Two spinless fermions on a ring with a well

Two spinless fermions (ħ = m = 1) move in the continuum on a ring of circumference 10, with −5 ≤ x ≤ 5, in the potential v(x) = −0.2χ[−0.25, 0.25], where χ is 1 on its interval and 0 elsewhere. They have the Rydberg-dressed repulsion w(r) = 0.5/[1 + r⁶] along the chord r = (10/π)|sin(πΔx/10)|. E is the lowest level without flux. What does a flux Φ of half a quantum do?

Bounds, including those on one-particle levels, are rounded outwards (lower ones down, upper ones up). Gaps come from the printed numbers.

The lowest one-particle levels are:
Φ | orbital | free wavenumber | energy to first order in v | certified at least
0 | 1 | 0 | 0 − 0.0100 | −0.0117
0 | 2, 3 | ±(1/5)π | 0.1974 − 0.0100 ± 0.0098 | 0.1775, 0.1972
0 | 4, 5 | ±(2/5)π | 0.7896 − 0.0100 ± 0.0094 | 0.7704, 0.7889
½ | 1, 2 | ±(1/10)π | 0.0493 − 0.0100 ± 0.0100 | 0.0275, 0.0493
½ | 3, 4 | ±(3/10)π | 0.4441 − 0.0100 ± 0.0096 | 0.4246, 0.4437
Dropping w gives E ≥ −0.0117 + 0.1775 = 0.1658.

A preliminary trial state gives E ≤ 0.18. Bazley's inequality w ≥ P[P(w + c)⁻¹P]⁻¹P − c holds for any projection P and shift c > 0. If P keeps the orbital products with energy under the cutoff 0.18 + c, all others stay at or above 0.18, and a finite matrix gives the bound. For the orbitals (1,2) alone, ⟨w⟩ ≈ 0.1083 − 0.0976 ≈ 0.0107 would become 1/1.9692 − 0.5 ≈ 0.0078 at c = 0.5. The cutoff 0.68 keeps (1,2), (1,3) and (2,3), where 1/(w + 0.5) ≈ [[1.969, 0, 0], [0, 1.965, −0.007], [0, −0.007, 1.898]]. From unrounded entries and orbital energies, H becomes [[0.1736, 0, 0], [0, 0.1944, 0.0019], [0, 0.0019, 0.4017]], which gives 0.173. The final trial state's main configurations in the first eight orbitals have these uncertified weights.
orbitals | energy | in that matrix's lowest state | in the final trial state
(1,2) | −0.0117 + 0.1775 = 0.1658 | 1.0000 | 0.9991
(2,4) | 0.1775 + 0.7704 = 0.9479 | left out | 0.0004
(3,5) | 0.1972 + 0.7889 = 0.9861 | left out | 0.0004
all others | – | under 0.0005 | 0.0001

Rayleigh–Ritz gives upper bounds, and gaps are relative to w's effect, 0.00952.
c | cutoff | states | lower | upper | gap
0.5 | 0.68 | 3 | 0.1736 | 0.1765 | 30%
1 | 1.18 | 9 | 0.1745 | 0.1758 | 14%
3 | 3.18 | 22 | 0.17522 | 0.17544 | 2.3%
10 | 10.18 | 75 | 0.1753163 | 0.1753233 | 0.074%
At the fixed cutoff 3.18, c = 0.15 gives 0.17346, c = 1.5 gives 0.17503, c = 3 gives 0.17522 and c = 3.3 gives only the omitted states' 3.18 − 3.3 = −0.12. Altogether 0.1753163 ≤ E ≤ 0.1753233.

The same method encloses the other state.
state | bound without w | main orbitals and weight | lower | upper | minus E
lowest level at Φ = ½ | 0.0768 | (1,2), over 99% | 0.0869619 | 0.0869689 | [−0.0883614, −0.0883474]
The flux lowers the ground state by between 0.0883474 and 0.0883614.

Other repulsions give:
w | ground state at Φ = 0 | at Φ = ½ | shift
0.05/[1 + r⁶] | [0.16686, 0.16688] | [0.07801, 0.07803] | [−0.08887, −0.08883]
0.125/[1 + r⁶] | [0.16840, 0.16841] | [0.07964, 0.07965] | [−0.08877, −0.08875]
0.25/[1 + r⁶] | [0.17083, 0.17084] | [0.08222, 0.08223] | [−0.08862, −0.08860]
0.75/[1 + r⁶] | [0.17936, 0.17937] | [0.09123, 0.09124] | [−0.08814, −0.08812]